Two electrons on a sphere around a magnetic monopole, between two solvable couplings

Two electrons on a sphere that is pierced evenly by six flux quanta have H = ½(π₁² + π₂²) + V, with V = 10/r along the chord r, for unit radius. For a radius of 10 bohr the energy is E/100 hartree. The π are kinetic momenta, every Landau level is kept, and there is no Zeeman term. E is the lowest level with total angular momentum 0, whose states are spatially symmetric.

Bounds are rounded outwards (lower ones down, upper ones up), and λ's fraction of the way between the solvable couplings is rounded down. Relative errors come from the printed numbers.

Write the state as f(r) times the free state in the lowest Landau level. On f, H = 3 + K + V, and means ⟨…⟩ have the weight r¹³ on [0, 2]. Here Krᵏ = ¼k(k + 14) rᵏ − k(k + 12) rᵏ⁻². With V = λ/r and ε = E − 3, f = Σcₖrᵏ needs k(k + 12)cₖ = λcₖ₋₁ + [¼(k − 2)(k + 12) − ε]cₖ₋₂, with c₀ = 1.

To end at degree 1 the series needs ε = 15/4, and then c₁ = (1/13)λ and c₂ = −15/112 + (1/364)λ². The largest zero of c₂, λ² = 195/4, λ ≈ 6.98212, gives the nodeless ground state f ≈ 1 + 0.5371r.

To end at degree 2 the series needs ε = 8, and then c₁ = (1/13)λ, c₂ = −2/7 + (1/364)λ² and c₃ = −(223/16380)λ + (1/16380)λ³. The largest zero of c₃, λ² = 223, λ ≈ 14.9332, gives likewise f ≈ 1 + 1.149r + 0.3269r².

ε(λ) is concave, being a minimum of linear functions, and λ = 10 lies at least 0.37955 of the way from 6.98212 to 14.9332, so ε ≥ 15/4 + 0.37955 × 17/4 ≥ 5.3630. The two exact states, used as trial states, give the tangents 15/4 + 3.01788 × 0.53580 ≤ 5.3670 and 8 − 4.9332 × 0.53332 ≤ 5.3691, whose slopes are their means of 1/r.

At λ = 10 itself, take ε = 5, the best from a scan, and stop at degree 2, working with exact coefficients and rounding only for display:
f ≈ 1 + (10/13)r + (5/52)r²
(K + V − 5)f ≈ 0.2885r².
Both are positive, so Barta gives ε ≥ 5.
With 7.7 and degree 1:
f ≈ 1 + (10/13)r
(K + V − 7.7)f ≈ −0.007692 − 3.038r.
Their signs differ everywhere, so the mean energy is lower and ε ≤ 7.7.

⟨Krᵏ⟩ = 0 and ⟨r⟩ = 28/15 give ⟨r²⟩ = 7/2, ⟨r³⟩ = 112/17 and ⟨r⁴⟩ = 112/9. So Barta's unrounded f has ⟨f²⟩ ≈ 7.7055, mean 5 + 0.3655390 and variance 0.0007657. The series ends at degree 3 with one change of sign at λ ≈ 7.889, where the second level is therefore at least 51/4, and it rises with λ, so Temple subtracts 0.0007657/(51/4 − 5.3655390).

Against the estimate ε ≈ 5.36545053 from 14 powers:
method | ε | relative error
chord | ≥ 5.3630 | 0.046%
series of degree 2 | ≥ 5 | 6.8%
Temple | ≥ 5.365435 | 0.00029%
better tangent | ≤ 5.3670 | 0.029%
series of degree 1 | ≤ 7.7 | 44%
mean of Barta's f | ≤ 5.365539 | 0.0016%
Hence 8.365435 ≤ E ≤ 8.365539.